Two strictly correlated electrons in a triple dot

In the continuous plane, the density ρ is a sum of normalized Gaussians ∝ exp(−a|r − R|²) with centres R on the z axis: weight 1 with a = 1 at z = 0, weight 0.25 with a = 1 at z = 2.5 and weight 0.75 with a = 4 at z = 4.5. At distance d the two electrons repel with 1/d. V is the least mean repulsion of any plan, a joint distribution of their positions with density ρ.

Bounds on V are rounded outwards (lower ones down, upper ones up). Percentages come from the printed numbers.

Let s be the distance from the z axis. Each electron has ⟨z⟩ = 2, a variance of 4.734 in z, and ⟨s²⟩ = 0.3594. The mean d² is at most about 4(4.734 + 0.3594), which would need a fixed centre of mass. As 1/d is falling and convex in d², V ≥ 0.2215, which misses by 7.3% of V (in percentages, the best upper bound below stands for V). Independent electrons would repel by 0.879 (uncertified).

Putting them on opposite sides of the axis keeps ρ and maximizes d² = (z − z′)² + (s + s′)², which leaves a transport problem in the half-plane of (z, s). On a mesh, a plan that pairs cells gives an upper bound. A bilinear Kantorovich potential with u(r) + u(r′) ≤ 1/d everywhere gives V ≥ ∫ρu. Both allow for the curvature of 1/d, at most 2/d³, inside the cells, and for the density beyond the mesh.
cells | V ≥ | V ≤ | gap/V | time
18×6 | 0.2270 | 0.2406 | 5.7% | 0.2 s
30×10 | 0.23660 | 0.23943 | 1.2% | 0.4 s
48×16 | 0.23816 | 0.23906 | 0.38% | 2 s
72×24 | 0.23855 | 0.23893 | 0.16% | 32 s
108×36 | 0.238695 | 0.238872 | 0.074% | 350 s

Moving the dots, with their shapes fixed (72×24 cells):
centres | V ≥ | V ≤
0, 0.625, 1.125 | 0.5785 | 0.5807
0, 1.25, 2.25 | 0.4068 | 0.4079
0, 3.75, 6.75 | 0.1659 | 0.1662

The rest is uncertified, from the finest mesh. For an electron at a given z, the table has the density per unit length, the mean number to its left, its partner's mean position and distance, u on and off the axis, and half the Hartree potential on the axis, which an independent partner would give. Only the potentials' slopes are comparable.
z | per length | number to the left | partner's z | distance | u, s = 0 | u, s = 0.5 | ½v_H
−1 | 0.21 | 0.08 | 2.6 | 3.7 | 0.105 | 0.101 | 0.68
−0.5 | 0.44 | 0.24 | 3.7 | 4.4 | 0.131 | 0.129 | 0.90
0 | 0.56 | 0.50 | 4.2 | 4.4 | 0.155 | 0.153 | 1.02
0.5 | 0.44 | 0.76 | 4.5 | 4.2 | 0.181 | 0.178 | 0.95
1 | 0.22 | 0.93 | 4.7 | 4.0 | 0.210 | 0.206 | 0.78
1.5 | 0.11 | 1.00 | 3.5 | 3.8 | 0.242 | 0.236 | 0.66
2 | 0.12 | 1.06 | −0.9 | 3.5 | 0.218 | 0.208 | 0.62
2.5 | 0.14 | 1.12 | −0.8 | 3.7 | 0.179 | 0.172 | 0.62
3 | 0.11 | 1.19 | −0.6 | 3.9 | 0.145 | 0.140 | 0.63
3.5 | 0.07 | 1.23 | −0.5 | 4.3 | 0.116 | 0.111 | 0.70
4 | 0.33 | 1.30 | −0.4 | 4.6 | 0.091 | 0.087 | 1.08
4.5 | 0.85 | 1.62 | 0.2 | 4.4 | 0.067 | 0.063 | 1.51
5 | 0.31 | 1.94 | 1.0 | 4.1 | 0.040 | 0.036 | 1.01

The plan has a correlation coefficient of −0.75 along the axis and −0.89 across it. Its mean d² is 17.94, against the limit of 20.4, and d has mean 4.220 and spread 0.36. With 0.97 electrons below z = 1.25, both lie on one side of it with probability 0.03; the least possible is 0.03, and independence gives 0.50.